Density-matrix bounds for isocyanoborane (H₂BNC) as the B–N bond stretches, (8e, 8o)

The model geometry is planar C2v, with these bond lengths in Å: B–N 1.43; C–N 1.18; each B–H 1.20. Angles: B–N–C 180°, H1–B–N 118°. From there B–N is set to r = 1.43, 1.7, 2.1, 2.4, 2.9 and 3.6 Å, the pieces moving rigidly. At each point H is the Coulomb Hamiltonian of 8 electrons in the 8 natural orbitals of a ¹A₁ CASSCF/def2-SVP solution, with 6 inner orbitals (5 a₁, 1 b₂) kept full. This finite model is defined by its integrals in double precision, and its lower bounds say nothing about the continuum.

Orbitals at 1.43 Å (C2v labels; main atomic weights; outer means beyond the valence shells):
1 (a₁): σ(B–N); N 2p 38%, B 2p 28%, N 2s 25%
2 (a₁): on C; C 2s 63%, C 2p 33%
3 (b₁): π(B–N, C–N); N 2p 68%, C 2p 25%
4 (b₂): in-plane π(C–N); N 2p 64%, C 2p 34%
5 (b₁): π*(C–N); C 2p 73%, N 2p 25%
6 (b₂): in-plane π*(C–N); C 2p 63%, N 2p 34%
7 (a₁): σ*(B–N); B 2p 37%, B 2s 24%, N 2p 17%
8 (b₁): partly outer N p

E(r) is H's lowest singlet eigenvalue, in millihartree (mEh) from −118.054 hartree. The correlation energy will mean its depth below the restricted Hartree–Fock solution of H that is reached from Φ, the closed-shell determinant of these orbitals with most weight in that state. How do the lower bounds hold up along this path, and do MP2 or coupled cluster fall below them?

Energy bounds are rounded outwards (lower ones down, upper ones up), and MP2, CCSD and CCSD(T) energies towards E. The bounds' gaps, and the percentages that follow, come from the printed numbers.

⟨H⟩ is linear in the one- and two-electron density matrices (the moments), so its minimum under conditions that every state obeys is a lower bound, here certified in interval arithmetic. The minimizing moments are called the optimum. With annihilators a, occupations n = a†a and their total N, ⟨B†B⟩ ≥ 0 for any linear combination B of monomials aa (D), a†a† (Q) or a†a (G). For aaa (T1) or a†aa (T2), the three-electron terms cancel in ⟨B†B + BB†⟩ ≥ 0. The moments are spin-invariant, and obey the sum rules ⟨X(N − 8)⟩ = ⟨XS_z⟩ = 0 for X = 1 or a†a.

Full CI gives the trial state Ψ (¹A₁), which is numerically exact, so the gaps below are the lower bounds' own slack.
r | natural occupations | weight of Φ | correlation energy | E ≤
1.43 Å | 1.98 1.97 1.96 1.95 0.06 0.06 0.01 0.01 | 0.93 | 108 | −108.345
1.7 Å | 1.98 1.97 1.95 1.95 0.06 0.06 0.02 0.01 | 0.93 | 116 | −86.233
2.1 Å | 1.97 1.96 1.95 1.94 0.07 0.06 0.04 0.01 | 0.91 | 126 | −16.767
2.4 Å | 1.97 1.94 1.94 1.94 0.07 0.06 0.06 0.01 | 0.90 | 132 | 30.411
2.9 Å | 1.93 1.93 1.92 1.75 0.29 0.09 0.08 0.00 | 0.79 | 159 | 84.55
3.6 Å | 1.95 1.92 1.91 1.22 0.82 0.10 0.09 0.00 | 0.53 | 236 | 95.327

Lower bounds, with each gap as a share of the correlation energy:
r | DQ | DQG | DQG+T1 | DQG+T1+T2
1.43 Å | −760 (603%) | −120.76 (11%) | −113.36 (4.6%) | −108.931 (0.54%)
1.7 Å | −831 (642%) | −100.20 (12%) | −92.10 (5.1%) | −86.939 (0.61%)
2.1 Å | −820 (637%) | −33.58 (13%) | −24.07 (5.8%) | −17.658 (0.71%)
2.4 Å | −797 (627%) | 10.72 (15%) | 21.95 (6.4%) | 29.346 (0.81%)
2.9 Å | −731 (513%) | 55.5 (18%) | 73.15 (7.2%) | 82.41 (1.3%)
3.6 Å | −651 (316%) | 66.3 (12%) | 83.55 (5.0%) | 93.331 (0.85%)
mean seconds | 0.04 | 0.09 | 0.2 | 1.3

Next is the DQG optimum, uncertified. An eigenvalue is the least value of a condition's mean square over B with coefficients of norm 1 (– if above −10⁻⁵).
r | DQG gap | largest difference from Ψ's occupations | T1 eigenvalue | T2 eigenvalue | gap closed by T1
1.43 Å | 12.415 | 0.0094 | −0.011 | −0.018 | 60%
1.7 Å | 13.967 | 0.0092 | −0.011 | −0.019 | 58%
2.1 Å | 16.813 | 0.014 | −0.013 | −0.019 | 57%
2.4 Å | 19.691 | 0.020 | −0.015 | −0.023 | 57%
2.9 Å | 29.05 | 0.063 | −0.027 | −0.042 | 61%
3.6 Å | 29.027 | 0.044 | −0.034 | −0.039 | 59%

At 1.43 Å, Ψ has the leading weights |22220000⟩ 0.931, |22111100⟩ 0.017, |22200200⟩ 0.014 (digits are occupations of that point's natural orbitals, in order). The DQG optimum violates T1, for example on orbitals 2 [on C], 4 [in-plane π(C–N)] and 6 [in-plane π*(C–N)]. For B = a₆↑a₄↑a₂↑ (braces are anticommutators), {B†, B} = n₂↑n₄↑n₆↑ + (1−n₂↑)(1−n₄↑)(1−n₆↑) = 1 − n₂↑ − n₄↑ − n₆↑ + n₂↑n₄↑ + n₂↑n₆↑ + n₄↑n₆↑ has the mean 0.001 in Ψ, but −0.004 in that optimum. Alone, this inequality gives E ≥ −120.34, closing 3.4% of the gap.

That optimum also violates T2, for example on orbitals 3 [π(B–N, C–N)], 4 [in-plane π(C–N)] and 6 [in-plane π*(C–N)]. Take B₁ = a†₃↓a₄↑a₃↑ and B₂ = a†₆↓a₆↑a₄↑.
rounded mean of | Ψ | DQG
{B₁†, B₁} = n₃↑(1−n₃↓)n₄↑ + (1−n₃↑)n₃↓(1−n₄↑) = n₃↓ − n₃↑n₃↓ + n₃↑n₄↑ − n₃↓n₄↑ | 0.0083 | 0.0044
{B₂†, B₂} = n₄↑n₆↑(1−n₆↓) + (1−n₄↑)(1−n₆↑)n₆↓ | 0.0012 | −0.0012
{B₁†, B₂} = −[n₄↑ + (1−n₄↑)]a†₃↑a†₆↓a₆↑a₃↓ = −a†₃↑a†₆↓a₆↑a₃↓ | −0.0021 | −0.0049
The last column's −0.0012 for B₂ is already impossible, and the cross term makes it worse. For B = B₁ + B₂, ⟨B†B + BB†⟩ = 0.0044 − 0.0012 − 2×0.0049 = −0.0066, against 0.0053 in Ψ. Alone, this 2×2 block gives E ≥ −120.44, closing 2.6% of the gap.

At 3.6 Å, Ψ has the leading weights |22220000⟩ 0.530, |22202000⟩ 0.348, |21120110⟩ 0.012. The DQG optimum violates T2, for example on orbitals 2 [in-plane π(C–N)], 3 [π(C–N)], 6 [π*(C–N)] and 7 [in-plane π*(C–N)]. Take B₁ = a†₇↓a₆↓a₂↑ and B₂ = a†₇↓a₇↑a₃↓.
rounded mean of | Ψ | DQG
{B₁†, B₁} = n₂↑n₆↓(1−n₇↓) + (1−n₂↑)(1−n₆↓)n₇↓ = n₇↓ + n₂↑n₆↓ − n₂↑n₇↓ − n₆↓n₇↓ | 0.057 | 0.049
{B₂†, B₂} = n₃↓n₇↑(1−n₇↓) + (1−n₃↓)(1−n₇↑)n₇↓ | 0.019 | −0.001
{B₁†, B₂} = [(1−n₇↓) + n₇↓]a†₂↑a†₆↓a₇↑a₃↓ = a†₂↑a†₆↓a₇↑a₃↓ | −0.018 | −0.026
The last column's −0.001 for B₂ is already impossible, and the cross term makes it worse. For B = B₁ + 2B₂, ⟨B†B + BB†⟩ = 0.049 − 4×0.001 − 4×0.026 = −0.059, against 0.061 in Ψ. Alone, this 2×2 block, the better of two tried, gives E ≥ 67.2, closing 3.1% of the gap.

MP2, CCSD (iterated from the CISD amplitudes) and CCSD(T) are floating-point values for the same H, on the restricted Hartree–Fock solution that Φ relaxes to. A value below a lower bound is marked with the first rung that shows it. Unmarked values lie above E.
r | HOMO–LUMO gap (hartree) | MP2 | CCSD | CCSD(T)
1.43 Å | 0.76 | −90.9 | −105.6 | −107.48
1.7 Å | 0.77 | −68.3 | −83.3 | −85.25
2.1 Å | 0.78 | 1.9 | −13.6 | −15.57
2.4 Å | 0.64 | 50.2 | 34.0 | 31.79
2.9 Å | 0.32 | 129.9 | 96.8 | 85.98
3.6 Å | 0.18 | 186.6 | 124.0 | 30.5 < DQG
CCSD(T) is below this H's exact energy at 3.6 Å, by at least 93.331 − 30.5 = 62.831 mEh (27% of the correlation energy).

One point's lower bound and another's upper bound enclose E(3.6 Å) − E(1.43 Å), which the trial energies put at 203.672.
conditions | at least | at most | width over that
DQG | 66.3 − (−108.345) = 174.645 | 95.327 − (−120.76) = 216.087 | 20%
DQG+T1 | 83.55 − (−108.345) = 191.895 | 95.327 − (−113.36) = 208.687 | 8.2%
DQG+T1+T2 | 93.331 − (−108.345) = 201.676 | 95.327 − (−108.931) = 204.258 | 1.3%
DQG proves that 1.43 Å is the lowest of these points in this orbital space, whereas DQ cannot rule out 1.7 Å, 2.1 Å, 2.4 Å, 2.9 Å or 3.6 Å.